Is the CCSD density matrix that of any state? Dichlorodifluoromethane (CCl₂F₂) with C–F at 1.9 Å, (8e, 8o)

The model geometry is C2v, with these bond lengths in Å: each C–F 1.33; each C–Cl 1.77. Angles: F1–C–F2 107°, Cl1–C–Cl2 111°. From there C–F1 and C–F2 are set to 1.9 Å, the pieces moving rigidly. H is the Coulomb Hamiltonian of 8 electrons in the 8 natural orbitals of a ¹A₁ CASSCF/6-31G solution, with 25 inner orbitals (10 a₁, 3 a₂, 7 b₁, 5 b₂) kept full. This finite model is defined by its integrals in double precision, and its lower bounds say nothing about the continuum.

Orbitals (C2v labels; main atomic weights):
1 (a₁): σ(C–Cl); Cl 3p 47%, C 2s 43%
2 (b₁): σ(C–Cl); Cl 3p 60%, C 2p 39%
3 (a₁): σ(C–F); F 2p 55%, C 2p 27%
4 (b₂): σ(C–F); F 2p 70%, C 2p 28%
5 (a₁): σ*(C–F); F 2p 44%, C 2p 26%
6 (b₂): σ*(C–F); C 2p 62%, F 2p 30%
7 (a₁): σ*(C–Cl); Cl 3p 45%, C 2p 31%
8 (b₁): σ*(C–Cl); C 2p 52%, Cl 3p 38%

The determinant Φ with occupations |22220000⟩ lies at −1155.3250 hartree. E is H's lowest singlet eigenvalue, in millihartree (mEh) from there, and −E will be called the correlation energy. Which positivity conditions do the CCSD moments break, and does that take the CCSD energy below E?

Energy bounds are rounded outwards (lower ones down, upper ones up), and the Hartree–Fock, MP2, CCSD and CCSD(T) energies towards E. The bounds' gaps, and the percentages that follow, come from the printed numbers.

⟨H⟩ is linear in the one- and two-electron density matrices (the moments), so its minimum under conditions that every state obeys is a lower bound, here certified in interval arithmetic. The minimizing moments are called the optimum. With annihilators a, occupations n = a†a and their total N, ⟨B†B⟩ ≥ 0 for any linear combination B of monomials aa (D), a†a† (Q) or a†a (G). For aaa (T1) or a†aa (T2), the three-electron terms cancel in ⟨B†B + BB†⟩ ≥ 0. The moments are spin-invariant, and obey the sum rules ⟨X(N − 8)⟩ = ⟨XS_z⟩ = 0 for X = 1 or a†a.

Full CI (492 ¹A₁ functions) gives a state Ψ with the leading weights |22220000⟩ 0.796, |22111100⟩ 0.070, |22202000⟩ 0.029, |22022000⟩ 0.028, |22200200⟩ 0.020, |11220011⟩ 0.0081. Ψ proves E ≤ −208.520 and is numerically exact, so a lower bound's gap to that is its own slack. MP2, CCSD (iterated from the CISD amplitudes) and CCSD(T) are floating-point values for the same H, on the restricted Hartree–Fock solution that Φ relaxes to. Its HOMO–LUMO gap is 0.56 hartree. In mEh from Φ, it lies at −3.361, MP2 at −143.818, CCSD at −203.113 and CCSD(T) at −207.647.

The CCSD moments are symmetrized matrix elements between its left (Λ) and right states. They obey the sum rules and give its energy, but since the two states differ, squares need not be positive. Like the optima, they are uncertified. In this selection, n with no arrow counts both spins, and S is an orbital's spin.
rounded mean of | Ψ | CCSD | DQG+T1+T2 | DQG
n₁ | 1.967 | 1.969 | 1.965 | 1.945
n₂ | 1.957 | 1.960 | 1.956 | 1.946
n₃ | 1.836 | 1.840 | 1.834 | 1.826
n₄ | 1.803 | 1.821 | 1.801 | 1.794
n₅ | 0.215 | 0.201 | 0.217 | 0.227
n₆ | 0.146 | 0.139 | 0.148 | 0.157
n₇ | 0.038 | 0.034 | 0.040 | 0.054
n₈ | 0.037 | 0.035 | 0.039 | 0.051
a†₅↑a†₅↓a₃↓a₃↑ | −0.167 | −0.168 | −0.168 | −0.183
a†₅↑a†₅↓a₄↓a₄↑ | −0.163 | −0.153 | −0.161 | −0.172
a†₆↑a†₆↓a₄↓a₄↑ | −0.146 | −0.143 | −0.147 | −0.161
S₃·S₄ | −0.055 | −0.057 | −0.055 | −0.056
S₅·S₆ | −0.055 | −0.057 | −0.055 | −0.054

An eigenvalue is the least value of a condition's mean square over B with coefficients of norm 1. For the CCSD moments:
condition | eigenvalue | its operator B
D | −0.0011 | 0.97 a₆↓a₆↑ + 0.14 a₄↓a₄↑ − 0.10 a₅↓a₅↑ + …
Q | −0.00083 | 0.96 a†₃↑a†₃↓ + 0.16 a†₅↑a†₅↓ − 0.14 a†₄↑a†₄↓ − 0.11 a†₂↑a†₂↓ + 0.10 a†₁↑a†₃↓ + …
G | −0.0011 | 0.68 a†₃↑a₆↑ − 0.68 a†₃↓a₆↓ − 0.12 a†₅↑a₄↑ + 0.12 a†₅↓a₄↓ + …
T1 | above −10⁻⁵ | –
T2 | −0.0031 | 0.43 n₆↓a₅↑ + 0.35 n₅↓a₅↑ + 0.25 a†₄↑a₆↑a₃↑ + 0.24 a†₄↓a₆↑a₃↓ + 0.24 n₆↑a₅↑ + …

CCSD violates D, for example on orbitals 3, 4 [σ(C–F)] and 6 [σ*(C–F)]. Take B₁ = a₃↓a₃↑, B₂ = a₄↓a₄↑ and B₃ = a₆↓a₆↑.
rounded mean of | Ψ | CCSD
B₁†B₁ = n₃↑n₃↓ | 0.8779 | 0.8791
B₂†B₂ = n₄↑n₄↓ | 0.8618 | 0.8699
B₃†B₃ = n₆↑n₆↓ | 0.0337 | 0.0290
B₁†B₂ = a†₃↑a†₃↓a₄↓a₄↑ | 0.0393 | 0.0413
B₁†B₃ = a†₃↑a†₃↓a₆↓a₆↑ | −0.0734 | −0.0803
B₂†B₃ = a†₄↑a†₄↓a₆↓a₆↑ | −0.1459 | −0.1428
For B = B₁ + 2B₂ + 12B₃, the last column gives ⟨B†B⟩ = 0.8791 + 4×0.8699 + 144×0.0290 + 4×0.0413 − 24×0.0803 − 48×0.1428 = −0.0817, against 0.5703 in Ψ.

CCSD violates Q, for example on orbitals 3, 4 [σ(C–F)]. For B = a†₃↑a†₄↑, B†B = (1−n₃↑)(1−n₄↑) = 1 − n₃↑ − n₄↑ + n₃↑n₄↑ has the mean 0.00734 in Ψ, but −0.00010 in CCSD.

CCSD violates G, for example on orbitals 3, 4 [σ(C–F)] and 5, 6 [σ*(C–F)]. Take B₁ = a†₆↓a₃↓, B₂ = a†₅↓a₄↓ and B₃ = a†₃↑a₆↑.
rounded mean of | Ψ | CCSD
B₁†B₁ = n₃↓(1−n₆↓) = n₃↓ − n₃↓n₆↓ | 0.8748 | 0.8763
B₂†B₂ = n₄↓(1−n₅↓) = n₄↓ − n₄↓n₅↓ | 0.8495 | 0.8562
B₃†B₃ = (1−n₃↑)n₆↑ = n₆↑ − n₃↑n₆↑ | 0.0298 | 0.0257
B₁†B₂ = a†₃↓a₆↓a†₅↓a₄↓ = −a†₃↓a†₅↓a₆↓a₄↓ | 0.0322 | 0.0341
B₁†B₃ = a†₃↓a₆↓a†₃↑a₆↑ = a†₃↑a†₃↓a₆↓a₆↑ | −0.0734 | −0.0803
B₂†B₃ = a†₄↓a₅↓a†₃↑a₆↑ = −a†₃↑a†₄↓a₆↑a₅↓ | −0.1317 | −0.1317
For B = B₁ + 2B₂ + 12B₃, the last column gives ⟨B†B⟩ = 0.8763 + 4×0.8562 + 144×0.0257 + 4×0.0341 − 24×0.0803 − 48×0.1317 = −0.1105, against 0.6096 in Ψ.

The lower bounds L are:
conditions | L | gap over −E | seconds
DQ | −1022.691 | 390% | 0.05
DQG | −238.116 | 14% | 0.09
DQG+T1 | −217.749 | 4.4% | 0.2
DQG+T1+T2 | −209.773 | 0.60% | 1.3
Each comes with an identity ⟨H⟩ − L = a sum of squares, which holds for any moments that obey the sum rules. Split by condition, the certificates found give, in mEh:
certificate | moments | D | Q | G | T1 | T2 | rounding | ⟨H⟩ − L
DQ | Ψ | 397.985 | 416.185 | – | – | – | 0.001 | 814.171
DQ | CCSD | 402.543 | 417.035 | – | – | – | 0.000 | 819.578
DQG | Ψ | 5.733 | 4.585 | 19.277 | – | – | 0.001 | 29.596
DQG | CCSD | 5.633 | 4.870 | 24.500 | – | – | 0.000 | 35.003
DQG+T1 | Ψ | 0.580 | 0.359 | 3.384 | 4.906 | – | 0.000 | 9.229
DQG+T1 | CCSD | 0.686 | 0.936 | 7.405 | 5.609 | – | 0.000 | 14.636
DQG+T1+T2 | Ψ | 0.029 | 0.073 | 0.317 | 0.028 | 0.805 | 0.001 | 1.253
DQG+T1+T2 | CCSD | 0.131 | 0.512 | 1.675 | 0.059 | 4.283 | 0.000 | 6.660

CCSD is at least 5.407 mEh above E (about 2.6% of −E), although no state has its moments. CCSD(T) is at least 0.873 mEh above E (about 0.42% of −E). MP2 is at least 64.702 mEh above E (about 31% of −E).